Ground-state energy in the plane of matter with the Yukawa repulsion exp(−r)/r

Identical classical particles lie in the plane at mean density 1, with the pair energy v(r) = exp(−r)/r. Bound e₀, the infimum of the energy per particle e over all periodic configurations, with any cell and any number of particles in it.

Bounds are rounded outwards (lower ones down, upper ones up). Gaps come from the printed bounds.

The potential is a mixture of Gaussians, v = ∫ exp(−τr²) dμ with dμ = exp(−0.25/τ) dτ/√(πτ). Each is positive and has a positive transform, so it contributes at least the larger of 0 and [(π/τ) − 1]/2. So split v at τ = π into the narrow part s and the wide part w, with ŵ(k) = ∫₀^π (π/τ) exp(−π²k²/τ) dμ. Poisson summation gives
e = b + ½ Σ n s(r) + ½ Σ m ŵ(k),
where n is the mean number of partners at distance r, m ≥ 0 is the Bragg intensity at |k| > 0 (1 for each reciprocal vector of a lattice), and transforms use exp(−2πik·x). Both sums are nonnegative, as in Onsager's argument, so e₀ ≥ b = [ŵ(0) − w(0)]/2 ≈ (4.334994 − 1.157077)/2, which rounds down to 1.588958.

Crystals, with both sums taken over all shells and their tails bounded:
crystal | first two r (n) | ½ Σ n s | first two k (m) | ½ Σ m ŵ | e, at most
triangular | 1.075 (6), 1.861 (6) | 0.018489 | 1.075 (6), 1.861 (6) | 0.017874 | 1.62533
square | 1 (4), 1.414 (4) | 0.02338 | 1 (4), 1.414 (4) | 0.02252 | 1.63486
honeycomb | 0.877 (3), 1.52 (6) | 0.04505 | 0.76 (1.5), 1.316 (6) | 0.05199 | 1.68600
kagome | 0.931 (4), 1.612 (4) | 0.03976 | 0.62 (0.67), 1.075 (0.67) | 0.06252 | 1.69124
Carried to more digits, the first has e ≤ 1.62532133961.

The sums can't both be small. For any radial Schwartz function g, Σ n g(r) − Σ m ĝ(k) = ĝ(0) − g(0), so g ≤ s and ĝ ≥ −ŵ give Cohn and Kumar's bound e₀ ≥ b + [ĝ(0) − g(0)]/2. One shell, the same in r and k, satisfies this identity for every cubic in x = πr² times e⁻ˣ if 2x² − 9x + 6 = 0 and n = m = eˣ/(2x − 1). The larger root is x = 3.686, so r = 1.0832 and n = 6.260. A cubic can thus gain at most (6.260/2)(0.005726 + 0.005538), which rounds up to 0.0353. With x = πr² and y = πk², the transform takes x, x², x³ times e⁻ˣ to 1 − y, 2 − 4y + y², 6 − 18y + 9y² − y³ times e⁻ʸ. So
g = (−0.0294 + 0.0352x + 0.05345x² − 0.01195x³) e⁻ˣ has
ĝ = (0.041 − 0.0339y − 0.0541y² + 0.01195y³) e⁻ʸ.
Interval arithmetic proves both inequalities for this pair, which gains 0.0352: e₀ ≥ 1.6241.

Optimized polynomials, verified in the same way. Gaps are relative to the correlation energy, 1.517, by which the upper bound undercuts the 3.142 of uncorrelated particles. The shells (uncertified) are the first with a weight over 0.001 in the relaxed optimum, the cheapest n, m ≥ 0 that obey Poisson's formula to that degree. No configuration need have them.
degree | r (n) | k (m) | lower bound | gap | seconds
3 | 1.083 (6.26) | 1.083 (6.26) | 1.62421 | 0.073% | 0.06
7 | 1.075 (6.03), 1.92 (9.31) | 1.075 (6.03), 1.92 (9.31) | 1.625211 | 0.0073% | 0.09
11 | 1.075 (6.01), 1.884 (7.32) | 1.075 (6.01), 1.884 (7.32) | 1.6252882 | 0.0022% | 0.1
19 | 1.075 (6), 1.861 (6) | 1.075 (6), 1.861 (6) | 1.625321269 | 4.7×10⁻⁶% | 0.2
31 | 1.075 (6), 1.861 (6) | 1.075 (6), 1.861 (6) | 1.62532133944 | 1.1×10⁻⁸% | 0.5
So 1.62532133944 ≤ e₀ ≤ 1.62532133961.

With the g of degree 31, Σ n (s − g) is at most twice the gap of 1.7×10⁻¹⁰ in any configuration at least as good as the best crystal here. For r ≤ 0.85, s − g ≥ 0.016, so a particle averages at most 2.2×10⁻⁸ partners there, where an ideal gas has 2.3. For r ≤ 0.95, s − g ≥ 0.0033, so a particle averages at most 1.1×10⁻⁷ partners there, where an ideal gas has 2.8. For 1.25 ≤ r ≤ 1.55, s − g ≥ 0.00061, so a particle averages at most 5.6×10⁻⁷ partners there, where an ideal gas has 2.6.